Gap of a frustration-free condensate with 6 modes

N bosons with annihilators a, b, c, d, e, f have the Hamiltonian H/N, where H = B₁†B₁ + B₂†B₂ + 2B₃†B₃ + 3B₄†B₄ + 2B₅†B₅ + B₆†B₆ + 2B₇†B₇ + 3B₈†B₈ + 3B₉†B₉ + B₁₀†B₁₀ and
B₁ = ac − 2b²
B₂ = 2ad − bc
B₃ = ae − bd
B₄ = af − be
B₅ = 4bd − c²
B₆ = 2be − cd
B₇ = 2bf − ce
B₈ = ce − 2d²
B₉ = cf − 2de
B₁₀ = df − e²
Bound the least nonzero level Δ as N → ∞.

All bounds are rounded outwards (lower ones down, upper ones up). The percentage width comes from the printed bounds.

H is a sum of positive terms hᵢⱼ, one for each pair of particles. On monomials in the creation operators it acts by differentiation, and is an integer matrix. It conserves n(b) + 2n(c) + 3n(d) + 4n(e) + 5n(f). Two particles: H = [[1,−4], [−2,8]] on ac,b²; H = [[4,−2], [−2,1]] on ad,bc; H = [[2,−2,0], [−2,34,−16], [0,−8,4]] on ae,bd,c²; H = [[3,−3,0], [−3,7,−2], [0,−2,1]] on af,be,cd; H = [[8,−4,0], [−4,5,−12], [0,−6,24]] on bf,ce,d²; H = [[3,−6], [−6,12]] on cf,de; H = [[1,−2], [−1,2]] on df,e²; and H = 0 on any other pair. So a pair term has norm at most 37.889.

Upper bounds. A condensate φ on which every B vanishes has zero energy. Move one boson to an eigenvector of the weighted sum of ∇B∇Bᵀ/|φ|². That state is an eigenstate of H/N up to an error of order 1/√N, so each nonzero eigenvalue x is at least Δ. For example, by amplitudes a:b:c:d:e:f,
1:0:0:0:0:0 has [[0,0,0,0,0,0], [0,0,0,0,0,0], [0,0,1,0,0,0], [0,0,0,4,0,0], [0,0,0,0,2,0], [0,0,0,0,0,3]], x²(x − 1)(x − 2)(x − 3)(x − 4) = 0, so Δ ≤ 1.
0:0:0:0:0:1 has [[3,0,0,0,0,0], [0,8,0,0,0,0], [0,0,3,0,0,0], [0,0,0,1,0,0], [0,0,0,0,0,0], [0,0,0,0,0,0]], x²(x − 1)(x − 3)²(x − 8) = 0, so Δ ≤ 1.
32:16:16:4:2:1 has [[331,−1174,384,448,80,96], [−1174,4932,−2840,1088,−96,−64], [384,−2840,3367,−5164,8,−80], [448,1088,−5164,13873,−2212,−188], [80,−96,8,−2212,5328,−2960], [96,−64,−80,−188,−2960,5904]]/1557, so Δ ≤ 1.650.
1:1:2:1:1:1 has [[13,−17,0,2,−1,3], [−17,69,−40,26,−3,5], [0,−40,43,−50,2,2], [2,26,−50,103,−20,−11], [−1,−3,2,−20,45,−25], [3,5,2,−11,−25,24]]/9, x²(729x⁴ − 24057x³ + 250587x² − 976739x + 1063008) = 0, so Δ ≤ 1.747.
1:2:8:8:16:32 has [[3904,−1984,−24,−32,−160,96], [−1984,12288,−3320,272,−816,464], [−24,−3320,4933,−4804,−928,640], [−32,272,−4804,7372,−292,−512], [−160,−816,−928,−292,2142,−710], [96,464,640,−512,−710,291]]/1413, so Δ ≤ 2.012.

Lower bounds. H² sums products of pair terms that coincide (≥ 0), share one particle (T) or are disjoint (R ≥ 0). If T + tR ≥ κH for n particles and some fixed t, averaging over the n-subsets of N particles gives T + tR(n − 3)/(N − 3) ≥ κH(N − 2)/(n − 2). For large N the left side is at most H², so Δ ≥ κ/(n − 2). For n = 3, κ is the least generalized eigenvalue away from the zero mode. On the worst classes of connected states on which H acts, leaving out repeated spectra:
abf,ace,ad²,b²e,bcd,c³: H = [[11,−4,0,−6,0,0], [−4,8,−12,−4,−2,0], [0,−6,32,0,−2,0], [−3,−2,0,22,−2,0], [0,−2,−4,−4,36,−48], [0,0,0,0,−8,12]], T = [[57,−12,0,−122,14,0], [−12,34,−124,−52,16,0], [0,−62,416,32,−114,96], [−61,−26,32,322,−96,96], [14,16,−228,−192,402,−480], [0,0,32,32,−80,96]], 94κ⁵ − 3779κ⁴ + 49508κ³ − 222751κ² + 86400κ + 814912 = 0, κ = −1.498
acf,ade,b²f,bce,bd²,c²d: H = [[7,−6,−4,−3,0,0], [−6,18,0,−2,−4,0], [−2,0,24,−4,0,0], [−3,−2,−8,13,−12,−4], [0,−2,0,−6,92,−16], [0,0,0,−2,−16,6]], T = [[30,−54,−64,−2,60,0], [−54,164,40,−10,−272,40], [−32,20,384,−90,0,16], [−2,−10,−180,114,−840,148], [30,−136,0,−420,5576,−936], [0,20,16,74,−936,146]], κ = −4.185
adf,ae²,bcf,bde,c²e,cd²: H = [[8,−2,−2,−3,0,0], [−1,6,0,−2,0,0], [−2,0,12,−6,−8,0], [−3,−4,−6,53,−16,−4], [0,0,−4,−8,14,−12], [0,0,0,−2,−12,26]], T = [[38,−10,−12,−137,64,0], [−5,24,14,−43,0,8], [−12,28,86,−230,−8,72], [−137,−86,−230,1468,−368,−92], [32,0,−4,−184,130,−100], [0,8,36,−46,−100,170]], κ = −0.1929
af²,bef,cdf,ce²,d²e: H = [[6,−3,0,0,0], [−6,15,−2,−8,0], [0,−2,5,−2,−12], [0,−4,−1,12,−12], [0,0,−6,−12,48]], T = [[18,−33,0,24,0], [−66,137,−16,−108,72], [0,−16,50,132,−432], [24,−54,66,90,−360], [0,36,−216,−360,1512]], 19κ⁴ − 717κ³ + 2931κ² + 20649κ − 9450 = 0, κ = −3.861
cf²,def,e³: H = [[6,−6,0], [−12,13,−6], [0,−1,6]], T = [[18,−24,36], [−48,64,−96], [12,−16,24]], κ(κ − 7) = 0, κ = 0
That proves nothing.
For n = 4, t = 1, κ is the least generalized eigenvalue away from the zero mode. On the worst classes of connected states on which H acts, leaving out repeated spectra:
a³c,a²b²: H = [[3,−4], [−6,8]], T + R = [[6,−8], [−12,16]], κ = 2
the 8 states connected to a²bf: κ = 0.8213
the 9 states connected to a²cf: κ = −1.389
the 11 states connected to a²df: κ = −2.063
the 11 states connected to a²ef: κ = −3.447
the 12 states connected to a²f²: κ = 1.134
the 11 states connected to abf²: κ = 0.09376
the 11 states connected to acf²: κ = −0.9428
the 8 states connected to aef²: κ = 0.8539
af³,bef²,cdf²,ce²f,d²ef,de³: H = [[9,−3,0,0,0,0], [−9,23,−2,−8,0,0], [0,−2,9,−2,−12,0], [0,−8,−2,15,−12,−18], [0,0,−12,−12,50,−6], [0,0,0,−6,−2,42]], T + R = [[54,−66,0,24,0,0], [−198,402,−32,−196,72,144], [0,−32,132,118,−504,108], [72,−196,118,268,−372,−684], [0,72,−504,−372,1786,−318], [0,48,36,−228,−106,1326]], κ = −1.850
cf³,def²,e³f: H = [[9,−6,0], [−18,14,−6], [0,−2,6]], T + R = [[54,−48,36], [−144,130,−102], [36,−34,30]], κ² − 11κ + 6 = 0, κ = (11 − √97)/2
That proves nothing.

Lower bounds on Δ as n grows. Knabe's version uses only the n-particle gap ε and the pair term's norm, and the other columns are κ/(n − 2):
n | largest matrix | gap ε of H ≥ | Knabe (ε − 37.889)/(n − 2) | t = 0 | t = 1 | t = 100 | seconds
3 | 6 | 3.134 | none | fails (≈ −4.2) | fails (≈ −4.2) | fails (≈ −4.2) | 0.06
4 | 12 | 4.588 | none | fails (≈ −2.0) | fails (≈ −1.7) | fails (≈ −0.20) | 0.08
5 | 20 | 6 | none | fails (≈ −0.88) | fails (≈ −0.45) | 0.214 | 0.1
7 | 49 | 8 | none | fails (≈ −0.091) | 0.332 | 3/5 | 0.5
10 | 141 | 10.61 | none | 0.502 | 0.717 | 0.717 | 1

So 0.717 ≤ Δ ≤ 1, a width of 28% of the upper bound. A worst state (uncertified) at n = 10, t = 100 has mean composition ≈0:≈0:3:2:16:79%, against 0:0:0:0:0:100% for the nearest tied best condensate above.